The hyperfine ground state of a vacancy with 24 nuclei

A spin 1, S₁, has H = Σ A S₁·I (model values, MHz) with 3 × ¹¹B (I = 3/2, A = 6), 6 × ¹¹B (I = 3/2, A = 5), 6 × ¹⁴N (I = 1, A = 3), 3 × ¹¹B (I = 3/2, A = 1) and 6 × ¹⁴N (I = 1, A = −2). Bound the lowest energy E₀.

Bounds are rounded outwards (lower ones down, upper ones up), term by term in the sums for δ. Errors come from the printed bounds.

E₀ is at least the sum of the minima of H's parts, and for spins a ≤ b a dot product lies between −a(b+1) and ab. Nucleus by nucleus, E₀ ≥ −3×6×1×(3/2 + 1) − 6×5×1×(3/2 + 1) − 6×3×1×(1 + 1) − 3×1×1×(3/2 + 1) − 6×2×1×1 = −175.5.

Call the groups' total spins S₂ to S₆. A star of bonds has no sign problem, so by Perron–Frobenius the ground state has each at its largest size, K = 3×3/2 = 9/2 for S₂, 6×3/2 = 9 for S₃, 6×1 = 6 for S₄, 3×3/2 = 9/2 for S₅ and 6×1 = 6 for S₆. Lieb–Mattis gives its total spin, S = |9/2 + 9 + 6 + 9/2 − 6 − 1| = 17. The collinear state gives E₀ ≤ −1×(6×9/2 + 5×9 + 3×6 + 1×9/2 + 2×6) = −106.5, and group by group E₀ ≥ −6×1×(9/2 + 1) − 5×1×(9 + 1) − 3×1×(6 + 1) − 1×1×(9/2 + 1) − 2×1×6 = −121.5.

Slice the couplings into nested layers, each with one coupling to a sum of spins S(…):
  S₁·S₂ ≥ −1×1×(9/2 + 1) = −5.5
  2 S₁·S(2,3) ≥ −2×1×(27/2 + 1) = −29
  2 S₁·S(2,3,4) ≥ −2×1×(39/2 + 1) = −41
  S₁·S(2,3,4,5) ≥ −1×1×(24 + 1) = −25
  −2 S₁·S₆ ≥ −2×1×6 = −12
So E₀ ≥ −112.5.

The negative couplings give at least −12, and the positive ones can be treated better. Split S₁ into 2 spins 1/2, and minimize each alone. For spin 1/2 and A > 0 the ground state has every group up and the central spin down, mixed with single flip-flops. Its energy is −ΣAK/2 − δ, where the secular equation reads δ = Σ A²K/(2ΣAK + 2δ − A). Here 2ΣAK = 189 and A²K = 6²×9/2 = 162, 5²×9 = 225, 3²×6 = 54, 1²×9/2 = 4.5. The right side falls with δ, so upper and lower bounds alternate, starting from half the largest A:
  δ ≤ 3 gives δ ≥ 162/189 + 225/190 + 54/192 + 4.5/194 ≥ 0.857 + 1.184 + 0.281 + 0.023 = 2.345
  δ ≥ 2.345 gives δ ≤ 162/187.69 + 225/188.69 + 54/190.69 + 4.5/192.69 ≤ 0.864 + 1.193 + 0.284 + 0.024 = 2.365
So E₀ ≥ −12 − 2×(189/4 + 2.365) = −111.23.

From above, couple spins of sizes a and b to c (a ⊗ b → c), step by step. In a coupled state Sᵢ acts as gᵢS(X) (projection theorem), with g = 1 at first. Joining X to Y adds the energy G times the product S(X)·S(Y), where G = Σ A gᵢgⱼ over the bonds between them:
  Align S(1,6) to 7: g = 1/7 for spin 1 and 6/7 for spin 6, inner bonds −2×6 = −12.
  Align S(2,3,4) to 39/2: g = 3/13 for spin 9/2, 4/13 for spin 6 and 6/13 for spin 9.
  S(1,6) with S(2,3,4), 7 ⊗ 39/2 → 25/2: product (168.75 − 56 − 399.75)/2 = −143.5, G = 6×(1/7)×(3/13) + 5×(1/7)×(6/13) + 3×(1/7)×(4/13) = 60/91, energy −1230/13; g scales by (56 − 143.5)/168.75 = −14/27 and 41/27.
  S(1,2,3,4,6) with S₅, 25/2 ⊗ 9/2 → 17: product (306 − 168.75 − 24.75)/2 = 56.25, G = 1×(−2/27) = −2/27, energy −25/6.
So E₀ ≤ −12 − 1230/13 − 25/6 = −8641/78, with S = 17.

Diagonalizing 7008 states certifies −111.162 ≤ E₀ ≤ −111.161 MHz. Measured from the upper end, and relative to the 4.661 that it gains below the collinear state, the errors are 1380% for nuclei, 222% for groups, 29% for layers, 1.5% for δ and 8.1% for the coupled state. At total Sᶻ = 17, ⟨Sᶻ⟩ ≈ −0.935 for S₁, 4.394 for S₂, 8.809 for S₃, 5.907 for S₄, 4.474 for S₅ and −5.649 for S₆.